Free energy of the spin-½ Heisenberg antiferromagnet on the rutile net with two types of bond at T = 8

The infinite rutile net has sites A to F in each cell (x,y,z). With a bare letter meaning cell 0, the bonds of type 1 are the translates of A–B(1,0,0), A–C(0,−1,0), A–D, A–D(0,0,−1), A–E, A–E(0,0,−1), B–F, B–F(0,0,−1), C–F and C–F(0,0,−1); those of type 2 are the translates of D–F(1,−1,0) and E–F. Each site has Pauli matrices σ = (X, Y, Z), and H is the sum of σᵢ·σⱼ over bonds of type 1 and 2 σᵢ·σⱼ over bonds of type 2. Bound f = −T ln tr e^(−H/T) per site.

Bounds are rounded outwards (lower ones down, upper ones up). Gaps and their scale Δ come from the printed numbers, and Δ is rounded up.

Cover the lattice with copies of a tile of N sites. The product of their Gibbs states gives Nf ≤ −T ln tr e^(−H_tile/T) + ⟨cut bonds⟩ (Gibbs–Bogoliubov). For a lower bound, put bonds related by H's symmetries in one class, and divide each coupling in the tile by the share of its class that the tiles keep. H is then the mean of that tiling's symmetric images, and as f is concave in H, Nf is at least the scaled tile's free energy.

The tile 1 = A, 2 = C, 3 = E, 4 = F, 5 = B(1,0,0), 6 = D(−1,1,0) has the trace 3e^(1.53) + e^(1.37) + e^(9/8) + 3e^(1.06) + 5e^(0.88) + … ≈ 84.795, and the cut bonds average zero, so f ≤ −5.9203. Scaling 1–3, 2–4 by 4 and 1–5 by 2 makes the trace 3e^(3.31) + e^(3.22) + e^(1.92) + 3e^(1.74) + 3e^(1.52) + … ≈ 202.02, so f ≥ −7.0779.

These are the bounds from the tiles found to keep the most squared coupling, with times that leave out that search.
N | bonds kept | f ≥ | f ≤ | time
6 | 5 of 12 | −7.0779 | −5.9203 | 0.03 s
12 | 14 of 24 | −6.4793 | −5.9822 | 3 s

Now order the sites by z, then y, then x, then letter. Give each a shield, a few earlier sites, and let h be its bonds to earlier sites. By strong subadditivity, f is at least the mean over sites of ⟨h⟩ − T[S(site and shield) − S(shield)]. Each term alone is at least −T ln λmax(R), where R is e^(−h/T) traced over the site.
A has the earlier neighbours C(0,−1,0), E(0,0,−1), D(0,0,−1), and R has eigenvalues 2.051 (×4), 2.260 (×4). Its shield then grows by F(1,−1,0), F(1,0,−1).
B has the earlier neighbours A(−1,0,0), F(0,0,−1), and R has eigenvalues 2.000, 2.138 (×3). Its shield then grows by A, C(−1,0,0), D(−1,1,−1).
C has the earlier neighbour F(0,0,−1), and R = 2.051. Its shield then grows by B, D(0,1,−1), E(0,1,−1), A.
D has the earlier neighbours A, F(1,−1,0), and R has eigenvalues 2.061, 2.354 (×3). Its shield then grows by F(0,−1,0), C, B.
E has the earlier neighbour A, and R = 2.051. Its shield then grows by C, B, D, F(0,−1,0).
F has the earlier neighbours E, C, B, and R has eigenvalues 2.076 (×2), 2.227 (×2), 2.520 (×4). Its shield then grows by C(−1,0,0), D(−1,1,−1).
So −(4/3) ln(2.260 × 2.138 × 2.051 × 2.354 × 2.051 × 2.520) gives f ≥ −6.39. The Markov entropy decomposition instead minimizes that mean over density matrices that agree wherever their images under H's symmetries overlap, with shields grown to k sites. Its gap to the best tiling's f ≤ −5.9822 is given relative to Δ = 0.621, the most that the best lower bound lets f lie below −T ln 2.
k | unknown averages | f ≥ | gap/Δ | time
1 | 16 | −6.3434 | 58% | 0.5 s
2 | 17 | −6.2787 | 48% | 0.4 s
3 | 36 | −6.2253 | 39% | 0.6 s
4 | 129 | −6.1819 | 32% | 1 s
5 | 518 | −6.1658 | 30% | 6 s

These are some uncertified averages in the density matrices that attain those bounds.
average | k = 1 | k = 2 | k = 5
⟨XX⟩ on A, B(1,0,0) | −0.202 | −0.190 | −0.140
⟨XX⟩ on A, D | −0.201 | −0.196 | −0.140
⟨XX⟩ on B, F | −0.207 | −0.162 | −0.136
⟨XX⟩ on D, F(1,−1,0) | −0.304 | −0.305 | −0.295
⟨ZZ⟩ on C(0,−1,0), E(0,0,−1) | 0.333 | 0.333 | 0.022
⟨ZZ⟩ on E(0,0,−1), D(0,0,−1) | 0.333 | 0.333 | 0.032
⟨ZZ⟩ on A(−1,0,0), F(0,0,−1) | 0.333 | 0.327 | 0.052
⟨ZZ⟩ on C, B | 0.333 | 0.038 | 0.038
⟨ZZ⟩ on A, F(1,−1,0) | 0.302 | 0.298 | 0.063

With translations as the only lattice symmetry, k = 4 gives −6.1921. For comparison, the high-temperature series −T ln 2 − (9/2)T⁻¹ − (13/3)T⁻² + (65/4)T⁻³ is no bound. It is set beside the bounds on f here.
T | k = 4 ≥ | tiles ≤ | series
32 | −22.329 | −22.285 | −22.325
16 | −11.395 | −11.304 | −11.385
8 | −6.182 | −5.982 | −6.144
4 | −4.096 | −3.608 | −3.915
2 | −3.714 | −2.721 | −2.688